Building the Kantorovich potential of four electrons on 7 sites of a triangular lattice

A finite lattice model has four electrons, at most one per site. Along two unit vectors at 60°, the sites are A (0,0), B (1,0), C (2,0), D (0,1), E (1,1), F (2,1), G (1,2):

  A B C
   D E F
      G

The Coulomb pair energy 120/r is rounded to w = 120, 69, 60, 45 at squared distances r² = 1, 3, 4, 7. The mean occupations are ρ = A 0.2, B 0.6, C 0.9, D 0.4, E 0.9, F 0.6, G 0.4. A plan is a mixture of configurations (lists of occupied sites) with these means, and V is the least mean repulsion of any plan. No quantum state with these occupations has less.

The pair energies are
    B   C   D   E   F   G
A 120  60 120  69  45  45
B     120 120 120  69  60
C          69 120 120  69
D             120  60  69
E                 120 120
F                     120

Given any potential u on the sites, call a configuration's repulsion minus its sum of u its net energy. If c is the lowest of the 35 net energies, averaging gives V ≥ c + Σ u_i ρ_i. Start from the Hartree potential Σ_{j≠i} w_ij ρ_j, rounded: u = A 281, B 353, C 319, D 330, E 362, F 338, G 315. The lowest is BDFG, with c = 498 − 353 − 330 − 338 − 315 = −838, so V ≥ −838 + 1341.7 = 503.7.

If every lowest configuration has at most k electrons in a set S, but ρ(S) > k, raising u on S by δ gains δ(ρ(S) − k), until a fuller configuration ties. Each step scans many sets for an S with a large gain. It lists the configurations that are lowest, then one that ties with them soonest and its present net energy.
1. S = CEF has ρ = 2.4 but gets 1 from BDFG. ACEF has 3 there, at 534 − 281 − 319 − 362 − 338 = −766, so δ = 72/2 = 36. Now u = (281, 353, 355, 330, 398, 374, 315), c = −874, V ≥ 554.1.
2. S = BCE has ρ = 2.4 but gets at most 2 from ACEF, BDFG. BCEG has 3 there, at 609 − 353 − 355 − 398 − 315 = −812, so δ = 62. Now u = (281, 415, 417, 330, 460, 374, 315), c = −998, V ≥ 578.9.
3. S = D has ρ = 0.4 but gets none from ACEF, BCEG. BCDF has 1 there, at 558 − 415 − 417 − 330 − 374 = −978, so δ = 20. Now u = (281, 415, 417, 350, 460, 374, 315), c = −998, V ≥ 586.9.
4. S = DE has ρ = 1.3 but gets 1 from ACEF, BCDF, BCEG. CDEF has 2 there, at 609 − 417 − 350 − 460 − 374 = −992, so δ = 6. Now u = (281, 415, 417, 356, 466, 374, 315), c = −1004, V ≥ 588.7.
5. S = ABDE has ρ = 2.1 but gets 2 from ACEF, BCDF, BCEG, CDEF. BDEF has 3 there, at 609 − 415 − 356 − 466 − 374 = −1002, so δ = 2. Now u = (283, 417, 417, 358, 468, 374, 315), c = −1008, V ≥ 588.9.

The lowest configurations can now be mixed into ρ, and such a plan attains the bound:
probability | configuration | repulsion | sum of u
0.4 | BCEG | 120 + 120 + 60 + 120 + 69 + 120 = 609 | 1617
0.2 | ACEF | 60 + 69 + 45 + 120 + 120 + 120 = 534 | 1542
0.2 | CDEF | 69 + 120 + 120 + 120 + 60 + 120 = 609 | 1617
0.1 | BCDF | 120 + 120 + 69 + 69 + 120 + 60 = 558 | 1566
0.1 | BDEF | 120 + 120 + 69 + 120 + 60 + 120 = 609 | 1617
Hence V = 0.4·609 + 0.2·534 + 0.2·609 + 0.1·558 + 0.1·609 = 588.9, which is 82.08 below the mean field, Σ_{i<j} w_ij ρ_i ρ_j = 670.98. Relative to that 82.08, the gap was 104% initially, 42% after step 1, 2.4% after step 3 and 0.24% after step 4.

A state with this density exceeds V by its mean net energy above c. The next configurations are BCEF (1 above), ACEG (8 above), BCDG (8 above), ABEF (9 above), BCDE (17 above) and CDEG (17 above). So any state with this density, quantum or classical, whose repulsion is at most 589 has at least 90% of its probability on the five lowest ones.